Boundary terms in a cluster bound for the infinite-U Hubbard model on a chain with four-rings and four sites per cell at n = 3/4

Spin-½ electrons move on an infinite one-dimensional lattice with sites A, B, C and D in each cell, and the operators c are projected so that no site is doubly occupied. Each cell's bonds, with the far end's cell offset in brackets, are of five types:
  α: A–B, C–D
  β: A–C
  γ: B–D
  δ: A–B(1), D–C(1)
  ζ: B–D(1)
Coordination numbers are 3 for A and C, and 4 for B and D.

  H = −Σ_bonds t T_ij,

with T_ij = Σ_σ (c†_iσ c_jσ + h.c.) and n_i = n_i↑ + n_i↓. Here t = 1. There are n = 3/4 electrons per site, or 3 per cell, and e is the ground-state energy per site.

Take the cluster A0 B0 C0 D0 C1 D1, with sites numbered 1 to 6 in that order. Sites are named by position, so B1 is site B of cell 1. Which equalities between the means of equivalent operators raise its lower bound on e most, once the weights of H's own terms are optimized?

Bounds are rounded outwards (lower ones down, upper ones up). Gaps and percentages come from the printed numbers.

Averaging a ground state over the lattice's symmetries keeps its energy and gives equivalent terms equal means. The equivalent sites are A ~ C and B ~ D. So if a cluster operator h has the same total coefficient, for each type of term, as one cell of H − μ Σ n_i, then 4e − 3μ = ⟨h⟩, which is at least the lowest level λ of h over all sectors of particle number and Sᶻ. Each bound has its own best μ, and a cluster's means refer to a mixture of the lowest states of h with the right density. The cluster has the bonds α 12 34 56, β 13, γ 24, δ 45, ζ 26. Equal weights give
  h = −(2/3)(T_12 + T_34 + T_56) − (T_13 + T_24 + T_26) − 2 T_45 − μ[(2/3)(n_1 + n_2 + n_3 + n_4 + n_5 + n_6)],
and e ≥ −0.81353 at μ ≈ 1.87. The largest sector has 90 states. Some of the means that should agree are (uncertified)
  T_12 0.364, T_34 0.313, T_56 0.317;
  n_1 0.845, n_3 0.874, n_5 0.649;
  n_2 0.724, n_4 0.571, n_6 0.838.
The optimized weights, at μ = 2.07, round to
  h = −0.75 T_12 − 0.74 T_34 − 0.51 T_56 − T_13 − T_24 − 2 T_45 − T_26 − 1.16 n_1 − 1.15 n_3 − 1.83 n_5 − 1.37 n_2 − 2.2 n_4 − 0.57 n_6.
With 0, 1, 2, … electrons the lowest levels are about 0.00, −4.46, −7.16, −8.79, −9.291, −9.293, −8.28. The proved minimum gives e ≥ [−9.29283 + 2.07 × 3]/4 ≥ −0.77071. A separate certificate, not shown, has less rounded coefficients, and its own minimum over all particle numbers gives −0.77044.

Upper bounds come from trial states. Uncorrelated sites, filled at random, have energy 0. A Fermi sea with one fixed spin direction on each site (a net spin of 0.38 per site) gives e ≤ −0.58079. Matrix-product states of bond dimension 16, 40 and 100 give e ≤ −0.61701, −0.62369 and −0.62630. A gap is the distance from a lower bound to −0.62630, relative to the energy 0.62630 gained over the uncorrelated sites.

If operators F and G are equivalent in the lattice, a multiple of F − G may be added to h, and the best one forces ⟨F⟩ = ⟨G⟩. We write S_i for the spin at i and S_ij = ½ c†_i σ c_j + h.c. (σ being the Pauli matrices). For the five types of operator whose means disagree most, among simple ones on up to three orbitals, imposing just the most violated relation gives
  T_16 − T_25, with mean 0.148: e ≥ −0.76888;
  n_2 T_16 − n_6 T_25, with mean 0.145: e ≥ −0.76854;
  S_5·S_6 − S_1·S_2, with mean 0.119: e ≥ −0.76855;
  n_5 T_16 − n_1 T_25, with mean 0.103: e ≥ −0.76904;
  S_5·S_26 − S_1·S_26, with mean 0.092: e ≥ −0.76935.
Each step below makes such trials and keeps the best, reoptimizing all coefficients. An arrow is a translation, and ~ another symmetry.
step | F | G | their sites | ⟨F⟩, ⟨G⟩ before | both after | lower bound | its rise as a share of the starting gap
1 | n_2 T_16 | n_6 T_25 | B0 A0 D1 ~ D1 B0 C1 | −0.148, −0.293 | −0.250 | −0.76854 | 1.3%
2 | T_25 | T_16 | B0 C1 ~ A0 D1 | −0.217, −0.238 | −0.232 | −0.76741 | 0.8%
3 | n_2 S_5·S_6 | n_6 S_1·S_2 | B0 C1 D1 ~ D1 A0 B0 | 0.053, 0.020 | 0.029 | −0.76631 | 0.8%
4 | S_1·S_26 | S_5·S_26 | A0 B0 D1 ~ C1 B0 D1 | 0.051, −0.001 | 0.029 | −0.76527 | 0.7%
5 | S_2·S_3 | S_1·S_4 | B0 C0 ~ A0 D0 | 0.026, 0.001 | 0.011 | −0.76494 | 0.2%
6 | S_6·S_15 | S_2·S_15 | D1 A0 C1 ~ B0 A0 C1 | 0.039, 0.021 | 0.024 | −0.76430 | 0.4%
7 | S_6·S_25 | S_2·S_16 | D1 B0 C1 ~ B0 A0 D1 | −0.089, −0.102 | −0.093 | −0.76352 | 0.5%
8 | n_1 n_2 n_6 | n_2 n_5 n_6 | A0 B0 D1 ~ B0 C1 D1 | 0.309, 0.298 | 0.301 | −0.76299 | 0.4%
9 | n_6 S_1·S_5 | n_2 S_1·S_5 | D1 A0 C1 ~ B0 A0 C1 | 0.053, 0.041 | 0.055 | −0.76277 | 0.2%
10 | S_6·S_12 | S_2·S_56 | D1 A0 B0 ~ B0 C1 D1 | 0.053, 0.043 | 0.051 | −0.76240 | 0.3%
11 | S_2·S_34 | S_4·S_12 | B0 C0 D0 ~ D0 A0 B0 | 0.004, −0.007 | 0.006 | −0.76219 | 0.1%
12 | n_2 T_14 | n_4 T_23 | B0 A0 D0 ~ D0 B0 C0 | −0.081, −0.092 | −0.089 | −0.76216 | 0.02%
13 | n_1 T_23 | n_3 T_14 | A0 B0 C0 ~ C0 A0 D0 | −0.064, −0.071 | −0.063 | −0.76211 | 0.03%

At step 2 the largest mismatch, 0.027 between S_1·S_26 and S_5·S_26, would have gained 0.00023, against 0.00113 for the one kept.

Optimizing the weights of H's terms imposes 6 relations and gives −0.77044. Whole families add to that:
family | more relations | lower bound | share of that gap closed
+ n_k S_i·S_j | 12 | −0.76607 | 3.0%
+ S_k·S_ij | 12 | −0.76671 | 2.6%
+ n_k T_ij | 12 | −0.76731 | 2.2%
+ S_i·S_j | 4 | −0.76805 | 1.7%
+ T_ij | 2 | −0.76885 | 1.1%
+ n_i n_j | 4 | −0.76969 | 0.5%
+ n_k n_i n_j | 4 | −0.76969 | 0.5%
+ the families on up to two orbitals together | 10 | −0.76777 | 1.9%
+ the families on up to three orbitals together | 50 | −0.76134 | 6.3%
The single families' largest mismatches at the optimized weights are n_1 S_5·S_6 0.086 against n_5 S_1·S_2 0.006; S_5·S_26 0.079 against S_1·S_26 −0.013; n_2 T_16 −0.148 against n_6 T_25 −0.293; S_5·S_6 0.117 against S_1·S_2 −0.002; T_16 −0.123 against T_25 −0.271; n_1 n_6 0.543 against n_2 n_5 0.532; n_1 n_2 n_6 0.309 against n_2 n_5 n_6 0.297.
The last row took 0.6 s from a warm start, and the 13 chosen relations reach 92% of its gain over their starting point.

The gap 0.13504 of the best bound splits among the terms of H by the difference of their uncertified means:
term | coefficient per site | mean in the bound | in the best trial state | part of the gap
T_ij on α bonds | −0.5 | 0.372 | 0.388 | −0.008
T_ij on β bonds | −0.25 | 0.418 | 0.350 | 0.017
T_ij on γ bonds | −0.25 | 0.391 | 0.420 | −0.007
T_ij on δ bonds | −0.5 | 0.484 | 0.319 | 0.083
T_ij on ζ bonds | −0.25 | 0.522 | 0.322 | 0.050

Result: −0.76134 ≤ e ≤ −0.62630, a gap of 22%. The lower bound comes from adding the families on up to three orbitals together, by a separate certificate that is not shown. The best mean-field energy found, −0.58079, is too high by 0.04551 to 0.18055.